Bound states of a network with six attractive vertices and two leads

The wires are AC, AF, HI, HJ, IK of length 1; AB, BD, BE, BK, CF, DG, EH of length 2; JK of length 3. Half-infinite leads start at E and H. A continuous ψ has the energy ∫ψ′² + Σαψ(vertex)², with α = −1 at C, D, E, F, J and K; α = 0 at A, G and H; α = 2 at B and I. Count the levels λ = −κ² below the continuum, and bound them.

Bounds on λ and κ are rounded outwards (lower ones down, upper ones up), and for the supersolution κ coth κℓ is rounded down and κ/sinh κℓ up. Percentages and factors come from the printed bounds, and are rounded up.

For given vertex values, named after the vertices, the least energy is approached with ψ linear on the wires and nearly constant on the leads:

5A²/2 + 4B² + C²/2 + F²/2 + G²/2 + 5H²/2 + 4I² + J²/3 + 5K²/6 − AB − 2AC − 2AF − BD − BE − BK − CF − DG − EH − 2HI − 2HJ − 2IK − 2JK/3
= (1/2)(G − D)² − (1/2)(D + B)² + (1/2)(C − 2A − F)² + (1/2)(A − B − 4F)² − 8(F + B/4)² + (9/2)(B − E/9 − K/9)² − (1/18)(E + 9H + K)² + 4(I − H/4 − K/4)² + (27/4)(H − 4J/27 + K/27)² + (5/27)(J − 8K/5)² + (1/10)K².

With three negative squares, there are exactly three negative levels.

Cutting every wire at its midpoint lowers all levels, and forcing ψ = 0 at a vertex's neighbours raises the lowest. Either way, each attractive vertex is left at the centre of a star, whose κ solves one equation.

vertex | cut star | pinned star
C, F | κ[tanh(κ/2) + tanh(κ)] = 1, κ ≤ 0.888 | unbound: Σ1/ℓ = 3/2 ≥ 1
D | κ[2 tanh(κ)] = 1, κ ≤ 0.772 | unbound: Σ1/ℓ = 1 ≥ 1
E | κ[1 + 2 tanh(κ)] = 1, κ ≤ 0.514 | unbound: Σ1/ℓ = 1 ≥ 1
J | κ[tanh(κ/2) + tanh(3κ/2)] = 1, κ ≤ 0.816 | unbound: Σ1/ℓ = 4/3 ≥ 1
K | κ[tanh(κ/2) + tanh(κ) + tanh(3κ/2)] = 1, κ ≤ 0.627 | unbound: Σ1/ℓ = 11/6 ≥ 1

So λ₁ ≥ −0.789. No pinned star binds, though the network does.

For given vertex values, the least energy plus κ²∫ψ² is a quadratic form. Its matrix Q has the diagonal α + κ×(leads) + Σκ coth κℓ and the off-diagonals −κ/sinh κℓ. At κ = 0.69, (κ coth κℓ, κ/sinh κℓ) is (1.153, 0.925) for ℓ = 1; (0.783, 0.371) for ℓ = 2; (0.712, 0.177) for ℓ = 3. Rounded down and applied to (31, 3, 51, 4, 2, 51, 2, 1, 1, 2, 2), Q gives

A: 3.089×31 − 0.371×3 − 0.925×(51 + 51) = 0.296
B: 5.132×3 − 0.371×(31 + 4 + 2 + 2) = 0.927
C: 0.936×51 − 0.925×31 − 0.371×51 = 0.14
D: 0.566×4 − 0.371×(3 + 2) = 0.409
E: 1.256×2 − 0.371×(3 + 1) = 1.028
F: 0.936×51 − 0.925×31 − 0.371×51 = 0.14
G: 0.783×2 − 0.371×4 = 0.082
H: 3.779×1 − 0.371×2 − 0.925×(1 + 2) = 0.262
I: 4.306×1 − 0.925×(1 + 2) = 1.531
J: 0.865×2 − 0.925×1 − 0.177×2 = 0.451
K: 1.648×2 − 0.371×3 − 0.925×1 − 0.177×2 = 0.904

Such a positive vector with no negative row (a supersolution) makes Q positive semidefinite, so λ₁ ≥ −0.4761. In general Q has one negative pivot for each level below −κ². Take the pivots from A to K.

At κ = 0.687 they are 3.09, 5.08, 0.654, 0.535, 1.22, 0.0035, 0.485, 3.65, 4.07, 0.614, 1.21, and at 0.686 the negative one is F's −0.00050, so −0.4720 ≤ λ₁ ≤ −0.4705.
At κ = 0.504 they are 2.83, 4.57, 0.412, 0.278, 0.776, −0.976, 0.0099, 3.00, 3.86, 0.308, 0.095, and at 0.503 the negative ones are F's −0.98 and K's −0.49, so −0.2541 ≤ λ₂ ≤ −0.2530.
At κ = 0.401 they are 2.71, 4.34, 0.300, 0.158, 0.545, −1.90, −0.693, 2.76, 3.76, 0.158, 0.0055, and at 0.4 the negative ones are F's −1.9, G's −0.70 and K's −0.0075, so −0.16081 ≤ λ₃ ≤ −0.16000.

Against those upper bounds, κ² of the deepest cut stars overstates the binding energies by at most 68%, a factor of 3.2 and a factor of 4.2, and the supersolution, with κ set just above the numerical ground state's, overstates the first by at most 1.2%.

With R the inverse of the zero-energy form's matrix, changing one α by −1/Rᵥᵥ makes that form singular, and a level passes through zero.

vertex | α | Rᵥᵥ | the count becomes
A | 0 | 0 | 3 for every α
B | 2 | 2/3 | 4 for α < 1/2
C | −1 | −1/12 | 2 for α ≥ 11
D | −1 | −4/3 | 2 for α ≥ −1/4
E | −1 | 82 | 4 for α < −83/82 ≈ −1.01
F | −1 | −1/12 | 2 for α ≥ 11
G | 0 | 2/3 | 4 for α < −3/2
H | 0 | 2/3 | 4 for α < −3/2
I | 2 | 7/6 | 4 for α < 8/7 ≈ 1.14
J | −1 | 31 | 4 for α < −32/31 ≈ −1.03
K | −1 | 10 | 4 for α < −11/10 ≈ −1.10